Testing the correlations of five spins 1/2

Let Cᵢⱼ = 4⟨Sᵢ·Sⱼ⟩, with ħ = 1. Does any state have these values?
  (a) C₁₂ = −0.9, C₁₃ = 0, C₁₄ = −2.4, C₁₅ = 0.6, C₂₃ = −1, C₂₄ = 0.4, C₂₅ = −2.2, C₃₄ = −0.6, C₃₅ = 0.2, C₄₅ = −1.1
  (b) C₁₂ = −0.6, C₁₃ = −1, C₁₄ = −1.6, C₁₅ = 0.4, C₂₃ = −0.5, C₂₄ = −1, C₂₅ = 0.1, C₃₄ = 0.2, C₃₅ = −1.9, C₄₅ = −0.5
  (c) C₁₂ = −0.8, C₁₃ = −1, C₁₄ = −0.7, C₁₅ = −1.3, C₂₃ = −0.7, C₂₄ = −1.1, C₂₅ = −0.9, C₃₄ = −1.2, C₃₅ = −0.7, C₄₅ = −0.9

(a) Each lies in a pair's range, [−3, 1]. The total spin S of a group fixes Σ Sᵢ·Sⱼ over its pairs at [S(S+1) − Σ s(s+1)]/2, and two groups with largest spins a ≥ b have a scalar product of at least −b(a + 1). So sums of C have floors, which the tables test on each group of sites.

For three sites, the sum over all pairs is at least 4·(3/4 − 3·(3/4))/2, at S = 1/2. The sum from each site in turn to the rest, such as C₁₂ + C₁₃, is at least 4·(−1/2)·2.
sites | all pairs ≥ −3 | each site with the rest ≥ −4
1 2 3 | −1.9 | −0.9, −1.9, −1
1 2 4 | −2.9 | −3.3, −0.5, −2
1 2 5 | −2.5 | −0.3, −3.1, −1.6
1 3 4 | −3 | −2.4, −0.6, −3
1 3 5 | 0.8 | 0.6, 0.2, 0.8
1 4 5 | −2.9 | −1.8, −3.5, −0.5
2 3 4 | −1.2 | −0.6, −1.6, −0.2
2 3 5 | −3 | −3.2, −0.8, −2
2 4 5 | −2.9 | −1.8, −0.7, −3.3
3 4 5 | −1.5 | −0.4, −1.7, −0.9

For four sites, the sum over all pairs is at least 4·(0 − 4·(3/4))/2, at S = 0. The sum from each site in turn to the rest, such as C₁₂ + C₁₃ + C₁₄, is at least 4·(−1/2)·(5/2). The three ways of splitting them into two pairs give sums such as C₁₃ + C₁₄ + C₂₃ + C₂₄, of at least 4·(−1)·2.
sites | all pairs ≥ −6 | each site with the rest ≥ −5 | two against two ≥ −8
1 2 3 4 | −4.5 | −3.3, −1.5, −1.6, −2.6 | −3, −4.9, −1.1
1 2 3 5 | −3.3 | −0.3, −4.1, −0.8, −1.4 | −2.6, −1.1, −2.9
1 2 4 5 | −5.6 | −2.7, −2.7, −3.1, −2.7 | −3.6, −1, −6.6
1 3 4 5 | −3.3 | −1.8, −0.4, −4.1, −0.3 | −2.2, −1.1, −3.3
2 3 4 5 | −4.3 | −2.8, −1.4, −1.3, −3.1 | −2.2, −4.9, −1.5

For five sites, the sum over all pairs is at least 4·(3/4 − 5·(3/4))/2, at S = 1/2. The sum from each site in turn to the rest, such as C₁₂ + C₁₃ + C₁₄ + C₁₅, is at least 4·(−1/2)·3.
sites | all pairs ≥ −6 | each site with the rest ≥ −6
1 2 3 4 5 | −7 | −2.7, −3.7, −1.4, −3.7, −2.5

So no state has them: C₁₂ + C₁₃ + C₁₄ + C₁₅ + C₂₃ + C₂₄ + C₂₅ + C₃₄ + C₃₅ + C₄₅ = −0.9 − 2.4 + 0.6 − 1 + 0.4 − 2.2 − 0.6 + 0.2 − 1.1 = −7 is 17% beyond its floor.

(b) Each lies in a pair's range, [−3, 1].

sites | all pairs ≥ −3 | each site with the rest ≥ −4
1 2 3 | −2.1 | −1.6, −1.1, −1.5
1 2 4 | −3.2 | −2.2, −1.6, −2.6
1 2 5 | −0.1 | −0.2, −0.5, 0.5
1 3 4 | −2.4 | −2.6, −0.8, −1.4
1 3 5 | −2.5 | −0.6, −2.9, −1.5
1 4 5 | −1.7 | −1.2, −2.1, −0.1
2 3 4 | −1.3 | −1.5, −0.3, −0.8
2 3 5 | −2.3 | −0.4, −2.4, −1.8
2 4 5 | −1.4 | −0.9, −1.5, −0.4
3 4 5 | −2.2 | −1.7, −0.3, −2.4

So no state has them: C₁₂ + C₁₄ + C₂₄ = −0.6 − 1.6 − 1 = −3.2 is 6.7% beyond its floor.

(c) Each lies in a pair's range, [−3, 1].

sites | all pairs ≥ −3 | each site with the rest ≥ −4
1 2 3 | −2.5 | −1.8, −1.5, −1.7
1 2 4 | −2.6 | −1.5, −1.9, −1.8
1 2 5 | −3 | −2.1, −1.7, −2.2
1 3 4 | −2.9 | −1.7, −2.2, −1.9
1 3 5 | −3 | −2.3, −1.7, −2
1 4 5 | −2.9 | −2, −1.6, −2.2
2 3 4 | −3 | −1.8, −1.9, −2.3
2 3 5 | −2.3 | −1.6, −1.4, −1.6
2 4 5 | −2.9 | −2, −2, −1.8
3 4 5 | −2.8 | −1.9, −2.1, −1.6

For four sites, the sum over all pairs is at least 4·(0 − 4·(3/4))/2, at S = 0. The sum from each site in turn to the rest, such as C₁₂ + C₁₃ + C₁₄, is at least 4·(−1/2)·(5/2). The three ways of splitting them into two pairs give sums such as C₁₃ + C₁₄ + C₂₃ + C₂₄, of at least 4·(−1)·2.
sites | all pairs ≥ −6 | each site with the rest ≥ −5 | two against two ≥ −8
1 2 3 4 | −5.5 | −2.5, −2.6, −2.9, −3 | −3.5, −3.4, −4.1
1 2 3 5 | −5.4 | −3.1, −2.4, −2.4, −2.9 | −3.9, −3.5, −3.4
1 2 4 5 | −5.7 | −2.8, −2.8, −2.7, −3.1 | −4, −4.1, −3.3
1 3 4 5 | −5.8 | −3, −2.9, −2.8, −2.9 | −3.9, −4.4, −3.3
2 3 4 5 | −5.5 | −2.7, −2.6, −3.2, −2.5 | −3.9, −3.7, −3.4

For five sites, the sum over all pairs is at least 4·(3/4 − 5·(3/4))/2, at S = 1/2. The sum from each site in turn to the rest, such as C₁₂ + C₁₃ + C₁₄ + C₁₅, is at least 4·(−1/2)·3.
sites | all pairs ≥ −6 | each site with the rest ≥ −6
1 2 3 4 5 | −9.3 | −3.8, −3.5, −3.6, −3.9, −3.8

So no state has them: C₁₂ + C₁₃ + C₁₄ + C₁₅ + C₂₃ + C₂₄ + C₂₅ + C₃₄ + C₃₅ + C₄₅ = −0.8 − 1 − 0.7 − 1.3 − 0.7 − 1.1 − 0.9 − 1.2 − 0.7 − 0.9 = −9.3 is 55% beyond its floor.